Torsional levels of 4-methoxypyridine

Let φ be the C–C–O–C dihedral angle of 4-methoxypyridine (SMILES COc1ccncc1). In cm⁻¹, on 2π-periodic functions,

H = −(d/dφ)F(d/dφ) + V, F = 1.19 + 0.09 cos 2φ,
V = 832 − 743 cos 2φ − 108 cos 4φ + 13 cos 6φ + 6 cos 8φ.

V was fitted to MP2/def2-TZVP energies along a relaxed scan (rms error 4 cm⁻¹), and F to the inverse reduced moment of inertia; the rounded numbers define H. Let E₀ < E₁ < … be the levels whose states are even in φ and have period π. Bound the ground level E₀ and the spacings above it, and find what they prove about the shape of 4-methoxypyridine. All claims are about this model, not about experiment.

Bounds, including derived ones, the tabulated min U and any figure marked "at least" or "at most", are rounded outwards (lower ones down, upper ones up). Percentages come from the printed numbers.

Between 0° and 90°, V peaks at 90° (1460.0). The well at 0° has V = 0.000 and V″ = 3848.00, so its harmonic quantum is √(2·1.28000·3848.00) = 99.252 and its harmonic ground level 49.626.

For any S(φ), Barta's inequality with exp S gives E₀ ≥ min U, where U = V − (FS′)′ − FS′². A cosine series S makes U a polynomial in cos 2φ, whose minimum is checked by Sturm's theorem.

S = 9.6 cos 2φ gives U ≈ 612.659 − 705.598 cos 2φ + 114.797 cos 4φ + 21.294 cos 6φ + 6.000 cos 8φ, with the minimum 48.559 at 7°.

S = 13.15227 cos 2φ − 0.8729 cos 4φ gives a U with the minima 49.46263 at 0° and 49.46260 at 11°.

S = 13.291599 cos 2φ − 0.928806 cos 4φ + 0.009404 cos 6φ gives a U with the minima 49.464073 at 5° and 49.464133 at 15°.

cosines in S | best min U found | distance to the upper bound 49.464953, relative to the zero-point energy 49.5 | time
1 | 48.55 | 1.8% | 80 ms
2 | 49.4626 | 0.0048% | 100 ms
3 | 49.46407 | 0.0018% | 200 ms

Excited levels need another argument. Keep cos mφ for even m ≤ M. Within the omitted waves H ≥ 1.1m², and only the first 4 of them couple back, so a finite matrix bounds every level from below. That floor passes E₁ only from m ≈ √(246.4/1.1) = 15.0. The upper ends are Ritz values, and the results after this table use M = 36.

M | E₀ | E₁ | time
6 | [−135, 85] | [108, 617] | 6 ms
12 | [4, 51] | [64, 292] | 7 ms
18 | [49.431, 49.477] | [219, 248] | 7 ms
24 | [49.464940, 49.464962] | [246.370, 246.388] | 10 ms
30 | [49.464952, 49.464953] | [246.381948, 246.381951] | 20 ms
36 | [49.464952, 49.464953] | [246.381949, 246.381950] | 10 ms

In this table Barta's bound with 3 cosines is passed at M = 24. The lowest harmonic level, 49.626, is too high by at least 0.16.

With E₁ in [246.381949, 246.381950], the spacing E₁ − E₀ is 196.91 to 196.92. The same truncation works in the other sectors, where the bounds are subtracted before rounding. Among sin mφ with even m, the lowest level is 98.840 to 98.841 above E₀. Among cos mφ with odd m, the lowest level is at most 6×10⁻¹⁰ above E₀. Among sin mφ with odd m, the lowest level is 98.840 to 98.841 above E₀. E₀ is about 1410.5 below the lowest peak, at 90°.

Gaps and ratios use the printed bounds unless stated. Intermediate decimals and uncertified values are each rounded from full precision.